A sum of squares for free fermions on a graph of seven sites and eleven bonds

The c are fermion operators, and n = c†c. There are N particles. Enclose the lowest eigenvalue E₀ of
  (a) H = (c†₁c₂ + c†₁c₃ + c†₁c₄ + c†₂c₅ + c†₂c₆ + c†₃c₆ + c†₃c₇ + c†₄c₅ + c†₄c₇ + c†₅c₆ + c†₆c₇ + h.c.); N = 2
  (b) H = −n₆ − (c†₁c₂ + c†₁c₃ + c†₁c₄ + 3c†₂c₅ + c†₂c₆ + c†₃c₆ + 3c†₃c₇ + c†₄c₅ + c†₄c₇ + c†₅c₆ + c†₆c₇ + h.c.); N = 3

Bounds are rounded outwards (lower ones down, upper ones up). Unless stated otherwise, percentages come from the rounded numbers as printed.

(a) The aim is to write the energy as a constant plus squares A†A, whose means cannot be negative. H is unchanged by complex conjugation and the site permutations (2 3)(5 7) and (1 4)(2 5)(3 7). Average the ground state over the group that these generate, and write ≃ between operators that then have equal means. Then H ≃ 8c†₁c₂ + 2c†₁c₄ + 4c†₂c₅ + 8c†₂c₆. Take
  A₁ = 8c₂ + c₃ + 8c₅ + 8c₆
    A₁†A₁ = 64n₂ + n₃ + 64n₅ + 64n₆ + (8c†₂c₃ + 64c†₂c₅ + 64c†₂c₆ + 8c†₃c₅ + 8c†₃c₆ + 64c†₅c₆ + h.c.) ≃ 129n₂ + 64n₆ + 16c†₂c₃ + 128c†₂c₅ + 272c†₂c₆ + 16c†₂c₇
  A₂ = 2c₁ − c₃ + 8c₄ + 8c₅
    A₂†A₂ = 4n₁ + n₃ + 64n₄ + 64n₅ − (2c†₁c₃ − 16c†₁c₄ − 16c†₁c₅ + 8c†₃c₄ + 8c†₃c₅ − 64c†₄c₅ + h.c.) ≃ 68n₁ + 65n₂ + 124c†₁c₂ + 32c†₁c₄ + 16c†₁c₅ − 16c†₂c₇
  A₃ = c†₁ − c†₂ − c†₃ − c†₄ + c†₅ + c†₇
    A₃†A₃ = 6 − n₁ − n₂ − n₃ − n₄ − n₅ − n₇ + (c†₁c₂ + c†₁c₃ + c†₁c₄ − c†₁c₅ − c†₁c₇ − c†₂c₃ − c†₂c₄ + c†₂c₅ + c†₂c₇ − c†₃c₄ + c†₃c₅ + c†₃c₇ + c†₄c₅ + c†₄c₇ − c†₅c₇ + h.c.) ≃ 6 − 2n₁ − 4n₂ + 8c†₁c₂ + 2c†₁c₄ − 8c†₁c₅ − 4c†₂c₃ + 4c†₂c₅ + 4c†₂c₇
  (Σn − 2) ≃ −2 + 2n₁ + 4n₂ + n₆, whose mean is 0
Let W = A₁†A₁ + 2A₂†A₂ + 4A₃†A₃ − 64(Σn − 2), and compare it with the energy term by term:
operator | coefficient in W | in 36H
c†₁c₂ | 2·124 + 4·8 = 280 | 288
c†₁c₄ | 2·32 + 4·2 = 72 | 72
c†₂c₅ | 128 + 4·4 = 144 | 144
c†₂c₆ | 272 | 288
n₂ | 129 + 2·65 + 4·(−4) − 64·4 = −13 | 0
c†₂c₃ | 16 + 4·(−4) = 0 | 0
c†₂c₇ | 16 + 2·(−16) + 4·4 = 0 | 0
n₆ | 64 − 64 = 0 | 0
n₁ | 2·68 + 4·(−2) − 64·2 = 0 | 0
c†₁c₅ | 2·16 + 4·(−8) = 0 | 0
1 | 4·6 − 64·(−2) = 152 | 0
So 36H ≃ W − 152 + 13n₂ + 8c†₁c₂ + 16c†₂c₆. As ⟨W⟩ ≥ 0 and products of n's have means in [0, 1] and the other terms in [−½, ½], E₀ ≥ (−152 − 4 − 8)/36 = −41/9 ≥ −4.5556.

For an upper bound, fill the orthogonal orbitals (2, −2, −2, −1, 0, 2, 0) and (−1, 0, 0, 2, −2, 2, −2). Then γᵢⱼ = ⟨c†ᵢcⱼ⟩ is the sum of vᵢvⱼ/|v|² over the orbitals v, so γ₁₁ = γ₄₄ = 5/17, γ₂₂ = γ₃₃ = γ₅₅ = γ₇₇ = 4/17, γ₆₆ = 8/17, γ₁₂ = γ₁₃ = γ₁₄ = γ₂₆ = γ₃₆ = γ₄₅ = γ₄₇ = γ₅₆ = γ₆₇ = −4/17, γ₂₅ = γ₃₇ = 0. This gives 18·(−4/17) = −72/17 from the hopping. So ⟨H⟩ = −72/17 ≤ −4.2352.

Hence −4.5556 ≤ E₀ ≤ −4.2352, a gap of 7.6% of the energy that the trial state gains by hopping (4.235). Numerically (uncertified) E₀ ≈ −4.2700, so the lower bound has 89% of the slack. Of the unrounded lower bound's slack in the ground state, in shares rounded to add up, the squares in turn hold 1%, 1%, 7%, and the leftover terms 91%.

(b) Average as before. Then H ≃ −n₆ − 8c†₁c₂ − 2c†₁c₄ − 12c†₂c₅ − 8c†₂c₆. Take
  A₁ = 3c₁ − 4c₂ + 2c₃ − 8c₄ + 7c₅ − 5c₆ + 2c₇
    A₁†A₁ = 9n₁ + 16n₂ + 4n₃ + 64n₄ + 49n₅ + 25n₆ + 4n₇ − (12c†₁c₂ − 6c†₁c₃ + 24c†₁c₄ − 21c†₁c₅ + 15c†₁c₆ − 6c†₁c₇ + 8c†₂c₃ − 32c†₂c₄ + 28c†₂c₅ − 20c†₂c₆ + 8c†₂c₇ + 16c†₃c₄ − 14c†₃c₅ + 10c†₃c₆ − 4c†₃c₇ + 56c†₄c₅ − 40c†₄c₆ + 16c†₄c₇ + 35c†₅c₆ − 14c†₅c₇ + 10c†₆c₇ + h.c.) ≃ 73n₁ + 73n₂ + 25n₆ − 156c†₁c₂ − 48c†₁c₄ + 86c†₁c₅ + 50c†₁c₆ + 12c†₂c₃ − 48c†₂c₅ − 70c†₂c₆ + 12c†₂c₇
  A₂ = c₃ − c₇
    A₂†A₂ = n₃ + n₇ − (c†₃c₇ + h.c.) ≃ 2n₂ − 2c†₂c₅
  A₃ = 4c†₁ + 12c†₂ + 3c†₄ + 11c†₅ + 7c†₆ + c†₇
    A₃†A₃ = 340 − 16n₁ − 144n₂ − 9n₄ − 121n₅ − 49n₆ − n₇ − (48c†₁c₂ + 12c†₁c₄ + 44c†₁c₅ + 28c†₁c₆ + 4c†₁c₇ + 36c†₂c₄ + 132c†₂c₅ + 84c†₂c₆ + 12c†₂c₇ + 33c†₄c₅ + 21c†₄c₆ + 3c†₄c₇ + 77c†₅c₆ + 11c†₅c₇ + 7c†₆c₇ + h.c.) ≃ 340 − 25n₁ − 266n₂ − 49n₆ − 168c†₁c₂ − 24c†₁c₄ − 168c†₁c₅ − 98c†₁c₆ − 22c†₂c₃ − 264c†₂c₅ − 336c†₂c₆ − 24c†₂c₇
  (Σn − 3) ≃ −3 + 2n₁ + 4n₂ + n₆, whose mean is 0
Let W = 2A₁†A₁ + 180A₂†A₂ + A₃†A₃ − 60(Σn − 3):
operator | in W | in 60H
c†₁c₂ | 2·(−156) − 168 = −480 | −480
c†₁c₄ | 2·(−48) − 24 = −120 | −120
c†₂c₅ | 2·(−48) + 180·(−2) − 264 = −720 | −720
c†₂c₆ | 2·(−70) − 336 = −476 | −480
n₆ | 2·25 − 49 − 60 = −59 | −60
n₁ | 2·73 − 25 − 60·2 = 1 | 0
c†₁c₅ | 2·86 − 168 = 4 | 0
c†₁c₆ | 2·50 − 98 = 2 | 0
n₂ | 2·73 + 180·2 − 266 − 60·4 = 0 | 0
c†₂c₃ | 2·12 − 22 = 2 | 0
c†₂c₇ | 2·12 − 24 = 0 | 0
1 | 340 − 60·(−3) = 520 | 0
So 60H ≃ W − 520 − n₁ − n₆ − 4c†₁c₅ − 2c†₁c₆ − 2c†₂c₃ − 4c†₂c₆. Thus E₀ ≥ (−520 − 1 − 1 − 2 − 1 − 1 − 2)/60 = −44/5 = −8.8.

For an upper bound, fill the orthogonal orbitals (1, 0, 1, 1, 0, 0, 1), (−1, −1, 1, −1, −1, 1, 1) and (0, 1, 0, 0, 1, 2, 0). Then γ₁₁ = γ₃₃ = γ₄₄ = γ₇₇ = γ₁₄ = γ₃₇ = 11/28, γ₂₂ = γ₅₅ = γ₂₅ = 13/42, γ₆₆ = 17/21, γ₁₂ = γ₃₆ = γ₄₅ = γ₆₇ = 1/7, γ₁₃ = γ₄₇ = 3/28, γ₂₆ = γ₅₆ = 4/21. This gives −8·(1/7) − 4·(3/28) − 8·(11/28) − 6·(13/42) − 4·(4/21) = −22/3 from the hopping and −17/21 from the site terms. So ⟨H⟩ = −57/7 ≤ −8.1428.

Hence −8.8 ≤ E₀ ≤ −8.1428, a gap of 9.0% of the energy that the trial state gains by hopping (7.333). Numerically E₀ ≈ −8.6458, so the upper bound has 77% of the slack. The squares hold 11%, 0%, 18%, and the leftover terms 71%.